Bottom of the lowest band, from local energies, in an oblique lattice with plane group p1

A particle in the infinite continuum has H = −∇² + V, where

V = −0.8 C₁ + C₂ − 0.6 C₃
C₁ = sin x
C₂ = sin y
C₃ = sin(x − y)

The coordinates are the phases bᵢ·r of the cell's reciprocal basis, so ∇² = ∂x² + 0.5∂x∂y + 1.25∂y², with energies in units of ħ²b₁²/2m. Reciprocal vectors G = (h, j) have integer entries, and |G|² = h² + 0.5hj + 1.25j². Bound the least energy E₀, which is measured from V's mean.

Bounds are rounded outwards (lower ones down, upper ones up). Percentages come from the printed numbers.

Term by term V ≥ −(0.8×1 + 1×1 + 0.6×1) = −2.4, and subdividing the cell proves V ≥ v = −2.1. To improve on E₀ ≥ −2.1, write H = (∇ + ∇S)†·(∇ + ∇S) + ε, with S real and periodic. Here ε = V + ∇²S − |∇S|² is the local energy of exp(−S). The first term is nonnegative and annihilates exp(−S), so min ε ≤ E₀ ≤ max ε (Barta).

Build S from C₁, C₂ and C₃. Each symmetrized wave C below has −∇²C = tC, so its coefficient in ∇Cᵢ·∇Cⱼ is that in CᵢCⱼ times (tᵢ + tⱼ − t)/2.

wave | t | size at most
C₁ | 1 | 1
C₂ | 1.25 | 1
C₃ | 1.75 | 1
C₄ = cos x | 1 | 1
C₅ = cos y | 1.25 | 1
C₆ = cos(x − y) | 1.75 | 1
C₇ = cos(x + y) | 2.75 | 1
C₈ = cos 2x | 4 | 1
C₉ = cos(2x − y) | 4.25 | 1
C₁₀ = cos(x − 2y) | 5 | 1
C₁₁ = cos 2y | 5 | 1
C₁₂ = cos(2x − 2y) | 7 | 1

C₁² = 1/2 − (1/2) C₈, so |∇C₁|² = 1/2 + (1/2) C₈
C₁C₂ = (1/2) C₆ − (1/2) C₇, so ∇C₁·∇C₂ = (1/8) C₆ + (1/8) C₇
C₁C₃ = (1/2) C₅ − (1/2) C₉, so ∇C₁·∇C₃ = (3/8) C₅ + (3/8) C₉
C₂² = 1/2 − (1/2) C₁₁, so |∇C₂|² = 5/8 + (5/8) C₁₁
C₂C₃ = −(1/2) C₄ + (1/2) C₁₀, so ∇C₂·∇C₃ = −(1/2) C₄ − (1/2) C₁₀
C₃² = 1/2 − (1/2) C₁₂, so |∇C₃|² = 7/8 + (7/8) C₁₂

For S = s₁C₁ + s₂C₂ + s₃C₃, ε has mean −0.5 s₁² − 0.625 s₂² − 0.875 s₃², and its terms include C₁ times −0.8 − s₁, C₂ times 1 − 1.25 s₂ and C₃ times −0.6 − 1.75 s₃.

The coefficients −0.8, 0.8 and −12/35 would make ∇²S cancel V. Tuned for a term-by-term estimate, S = −0.25 C₁ + 0.25 C₂ − 0.25 C₃ gives
ε = −0.125 − 0.55 C₁ + 0.6875 C₂ − 0.1625 C₃ − 0.0625 C₄ − 0.046875 C₅ + 0.015625 C₆ + 0.015625 C₇ − 0.03125 C₈ − 0.046875 C₉ − 0.0625 C₁₀ − 0.0390625 C₁₁ − 0.0546875 C₁₂.
The waves add up to at most 1.7750 in size, so E₀ ≥ −1.900.

Tuned for the true minimum, S = −0.42 C₁ + 0.41 C₂ − 0.24 C₃ gives
ε = −0.2436625 − 0.38 C₁ + 0.4875 C₂ − 0.18 C₃ − 0.0984 C₄ − 0.0756 C₅ + 0.04305 C₆ + 0.04305 C₇ − 0.0882 C₈ − 0.0756 C₉ − 0.0984 C₁₀ − 0.1050625 C₁₁ − 0.0504 C₁₂.
At (π/2, 3π/2), ε ≈ −0.968, and subdivision proves −0.998 ≤ ε ≤ 0.93 everywhere.

Since min ε is concave in S, it can be maximized numerically, and then proved by subdivision. The listed waves join S in order of their terms' sizes in the last ε above. The shortfall is measured from the upper end of −0.6989 ≤ E₀ ≤ −0.6988, which Ritz's method and a Schur complement give in 445 fully symmetric functions (the ground state is positive, so it has that symmetry).

waves in S | rounded coefficients of C₁, C₂, C₃ | E₀ ≥ | relative shortfall | time
C₁, C₂ and C₃ | −0.42, 0.41, −0.24 | −0.998 | 43% | 36 ms
+ C₄, C₁₁ | −0.48, 0.56, −0.21 | −0.886 | 27% | 26 ms
+ C₅, C₈, C₁₀ | −0.56, 0.59, −0.23 | −0.838 | 20% | 34 ms
+ C₆, C₇, C₉, C₁₂ | −0.55, 0.56, −0.28 | −0.778 | 11% | 68 ms
+ 12 more from the previous row's ε | −0.58, 0.60, −0.31 | −0.745 | 6.6% | 0.1 s
+ 24 more from the previous row's ε | −0.61, 0.63, −0.33 | −0.725 | 3.7% | 0.4 s

Second-order perturbation theory gives −0.8²×(1/2)/1 − 1²×(1/2)/1.25 − 0.6²×(1/2)/1.75 ≈ −0.8229, which is provably too low, by about 18% of |E₀|.

Scale V by λ, and compare the first row's bound and relative shortfall with those of the Schur complement on the 7 functions of least t, which lowers λV among the rest to a floor proved afresh for each λ. Barta's bounds use the unrounded coefficients.

λ | E₀ at most | floor of λV | rounded coefficients in S | Barta | Schur
0.25 | −0.05091 | −0.524 | −0.16, 0.16, −0.082 | −0.1160 (128%) | −0.05102 (0.22%)
1 | −0.6988 | −2.1 | −0.42, 0.41, −0.24 | −0.998 (43%) | −0.763 (9.2%)
4 | −5.30 | −8.38 | −0.89, 0.94, −0.55 | −5.85 (10%) | −7.39 (39%)
16 | −27.17 | −33.5 | −1.8, 2.0, −1.2 | −28.08 (3.3%) | −37.5 (38%)

Barta's bound is the higher only at λ = 4 and 16.